Ground-state bootstrap of three coupled Kerr oscillators with three-photon driving

Bosonic modes a, b and c have, with no cut-off on the number of quanta,
  H = a†²a² − (a†³ + a³) + b†²b² − (b†³ + b³) + c†²c² − (c†³ + c³) + 0.25(a†b + b†a) + 0.25(b†c + c†b).
Bound its lowest eigenvalue E₀ on both sides.

Bounds, including derived ones, are rounded outwards (lower ones down, upper ones up). Widths and growth factors come from the printed numbers.

H conserves a†a + b†b + c†c modulo 3. Means are taken in a ground state, averaged over all phase rotations that fix H, (a, c) → (c, a) and complex conjugation, so they are real. The equations of motion are
  [a, H] = 2a†a² − 3a†² + 0.25b
  [b, H] = 2b†b² − 3b†² + 0.25a + 0.25c
  [c, H] = 2c†c² − 3c†² + 0.25b
Stationarity, ⟨[O, H]⟩ = 0, gives
  O = a†b: −2⟨a†b†a²⟩ + 2⟨b†²ab⟩ + 3⟨a²b⟩ − 3⟨ab²⟩ + 0.25⟨a†a⟩ + 0.25⟨c†a⟩ − 0.25⟨b†b⟩ = 0
  O = a³: 6⟨a†a⁴⟩ − 9⟨a†²a²⟩ + 6⟨a³⟩ + 0.75⟨a²b⟩ − 18⟨a†a⟩ − 6 = 0
  O = b³: 6⟨b†b⁴⟩ − 9⟨b†²b²⟩ + 0.75⟨ab²⟩ + 6⟨b³⟩ + 0.75⟨b²c⟩ − 18⟨b†b⟩ − 6 = 0
  O = c³: 6⟨c†c⁴⟩ − 9⟨c†²c²⟩ + 0.75⟨bc²⟩ + 6⟨c³⟩ − 18⟨c†c⟩ − 6 = 0
  O = c†b: 2⟨b†c†b²⟩ − 2⟨c†²bc⟩ − 3⟨b²c⟩ + 3⟨bc²⟩ + 0.25⟨c†a⟩ − 0.25⟨b†b⟩ + 0.25⟨c†c⟩ = 0
No operator lowers the ground energy, so ⟨O†[H, O]⟩ ≥ 0:
  O = a: −2⟨a†²a²⟩ + 3⟨a³⟩ − 0.25⟨b†a⟩ ≥ 0
  O = a†: 2⟨a†²a²⟩ − 3⟨a³⟩ + 4⟨a†a⟩ + 0.25⟨b†a⟩ ≥ 0
  O = b: −2⟨b†²b²⟩ + 3⟨b³⟩ − 0.25⟨b†a⟩ − 0.25⟨c†b⟩ ≥ 0
  O = b†: 2⟨b†²b²⟩ − 3⟨b³⟩ + 0.25⟨b†a⟩ + 4⟨b†b⟩ + 0.25⟨c†b⟩ ≥ 0
  O = a†a: 9⟨a³⟩ − 0.25⟨b†a⟩ ≥ 0
  O = a†b: 2⟨a†²b†a²b⟩ − 2⟨a†b†²ab²⟩ − 3⟨b†a³b⟩ + 3⟨a†ab³⟩ − 0.25⟨a†b†a²⟩ + 4⟨a†b†ab⟩ − 0.25⟨a†c†ab⟩ + 0.25⟨b†²ab⟩ − 2⟨b†²b²⟩ + 3⟨b³⟩ − 0.25⟨b†a⟩ − 0.25⟨c†b⟩ ≥ 0

By themselves, squares O†O with O above degree 2 add nothing, since their leading terms can't cancel. They count in the rows that impose both ⟨O†O⟩ ≥ 0 and ⟨O†[H, O]⟩ ≥ 0. The table has the least and greatest ⟨H⟩ that the constraints allow, for all O up to a degree, from exactly checked semidefinite duals. The width between them is relative to 2.48, the best upper bound's gain over the best coherent state, whose energy is about −6.280.

constraints | free moments | lower | upper | width | seconds
squares only | 23 | −12.67 | none | — | 0.08
both, degree 2 | 46 | −12.67 | −2.19 | 4.2 | 0.2
both, degree 3 | 171 | −10.03 | −4.02 | 2.4 | 2

A trial state with 18 oscillator states a mode gives E₀ ≤ −8.76. With constraints left out at degree 3, each bound's distance from the opposite end of the best interval, [−10.03, −8.76], grows by the factor in brackets:

restriction | lower | upper
O above degree 2 only annihilates | −12.38 (×2.9) | −3.03 (×1.2)
O above degree 2 has at most one creation operator | −11.80 (×2.4) | −3.87 (×1.0)
no O above degree 2 mixes modes | −10.34 (×1.2) | −3.92 (×1.0)
⟨O†[H, O]⟩ ≥ 0 only to degree 2, stationarity kept | −10.09 (×1.0) | −3.87 (×1.0)
⟨O†O⟩ only to degree 2 | −12.67 (×3.1) | −2.55 (×1.2)

With ⟨H⟩ at most the trial state's energy, the constraints bound other means, beside uncertified values.

mean of | certified at degree 3 | an optimum with squares only
a†a | [1.6, 2.8] | 3.25
b†b | [1.2, 2.9] | 3.32
a†²a² | [4.0, 7.1] | 7.78
a†b + b†a | [−3.3, 0.5] | −3.34
a†b†ab | [2.5, 7.6] | 10.99

The best coherent state, rounded to a = 1.5, b = −0.8 + 1.3i and c = 1.5, gives E₀ ≤ −6.234. The ratio ⟨a†²a²⟩/⟨a†a⟩² is in [0.5, 2.8], which doesn't decide between bunching and antibunching.